An electron in a hexagonal nanocrystal with 18 facets

In nm, the crystal is cut out by x − z ≤ 5, x + z ≤ 5 and 2x + z ≤ 6, with their images under rotations by 60° about z. Bound the lowest eigenvalue λ of the continuum −∇² with hard walls, and the confinement energy 38.1λ/m meV for an effective mass of m = 0.1 electron masses.

Bounds are rounded outwards (lower ones down, upper ones up). Gaps, percentages and energies in meV come from the printed bounds.

facet | copies | corners | area | distance from (0, 0, −1/2) | copies×area/distance
x − z = 5 | 6 | (0, 0, −5), (11/3, 11√3/9, −4/3), (11/3, −11√3/9, −4/3) | 121√6/27 | 9√2/4 | 968√3/81
x + z = 5 | 6 | (1, −√3/3, 4), (1, √3/3, 4), (0, 0, 5) | √6/3 | 11√2/4 | 8√3/11
2x + z = 6 | 6 | (11/3, −11√3/9, −4/3), (11/3, 11√3/9, −4/3), (1, √3/3, 4), (1, −√3/3, 4) | 112√15/27 | 13√5/10 | 2240√3/117

The volume is 121√3/3 + 11√3/3 + 1456√3/27 = 2644√3/27, and a ball of that volume has a lower level (Faber–Krahn), so λ ≥ 0.8369. A trial state that is constant on scaled copies of the surface gives λ ≤ π²Σ(area/distance)/(3×volume) ≈ π²×55.119/(3×169.61), at most 1.070.

The section at height z has the area S = 50√3 + 20√3 z + 2√3 z² for −5 ≤ z ≤ −4/3, 18√3 − 6√3 z + √3 z²/2 for −4/3 ≤ z ≤ 4 and 50√3 − 20√3 z + 2√3 z² for 4 ≤ z ≤ 5. By Faber–Krahn in the plane it costs at least V = (2.4048255…)²π/S, so the lowest level of −f″ + Vf is a lower bound. With each slab's least V, integrate −f″ + Vf = 0.752f downwards from f(5) = 0:

down to z | largest S | V ≥ | −f′/f
4.5 | 0.8660 | 20.9 | 4.59
4 | 3.464 | 5.24 | 2.31
3.5 | 5.413 | 3.35 | 1.73
3 | 7.794 | 2.33 | 1.38
2.5 | 10.61 | 1.71 | 1.11
2 | 13.86 | 1.31 | 0.900
1.5 | 17.54 | 1.03 | 0.719
1 | 21.65 | 0.839 | 0.562
0.5 | 26.20 | 0.693 | 0.415
0 | 31.18 | 0.582 | 0.272
−0.5 | 36.59 | 0.496 | 0.124
−1 | 42.44 | 0.428 | −0.040
−1.5 | 46.57 | 0.390 | −0.232
−2 | 42.44 | 0.428 | −0.452
−2.5 | 31.18 | 0.582 | −0.699
−3 | 21.65 | 0.839 | −1.00
−3.5 | 13.86 | 1.31 | −1.42
−4 | 7.794 | 2.33 | −1.92
−4.5 | 3.464 | 5.24 | −0.889
−5 | 0.8660 | 20.9 | 4.34

With no node, λ ≥ 0.752. Among states even under x → −x and y → −y, Liu's Crouzeix–Raviart bound (9238 faces) puts the first two levels above 0.841 and 1.51. Given the second, Lehmann–Goerisch turns each Ritz upper bound into a lower one, here with polynomials on 63 tetrahedra:

degree | functions | lower | upper | gap/upper | time
2 | 84 | 0.891 | 0.923 | 3.5% | 20 ms
3 | 282 | 0.9088 | 0.9109 | 0.23% | 40 ms
4 | 668 | 0.90989 | 0.91024 | 0.038% | 0.1 s
6 | 2256 | 0.910091 | 0.910139 | 0.0053% | 0.6 s

With 0.910091 ≤ λ ≤ 0.910139, the energy is 346.744 to 346.763 meV, of which Faber–Krahn proves 92% and the slices 83%. The lowest level that is odd under x → −x lies in [1.8711, 1.8723], by the same method, so it is 366.12 to 366.61 meV higher.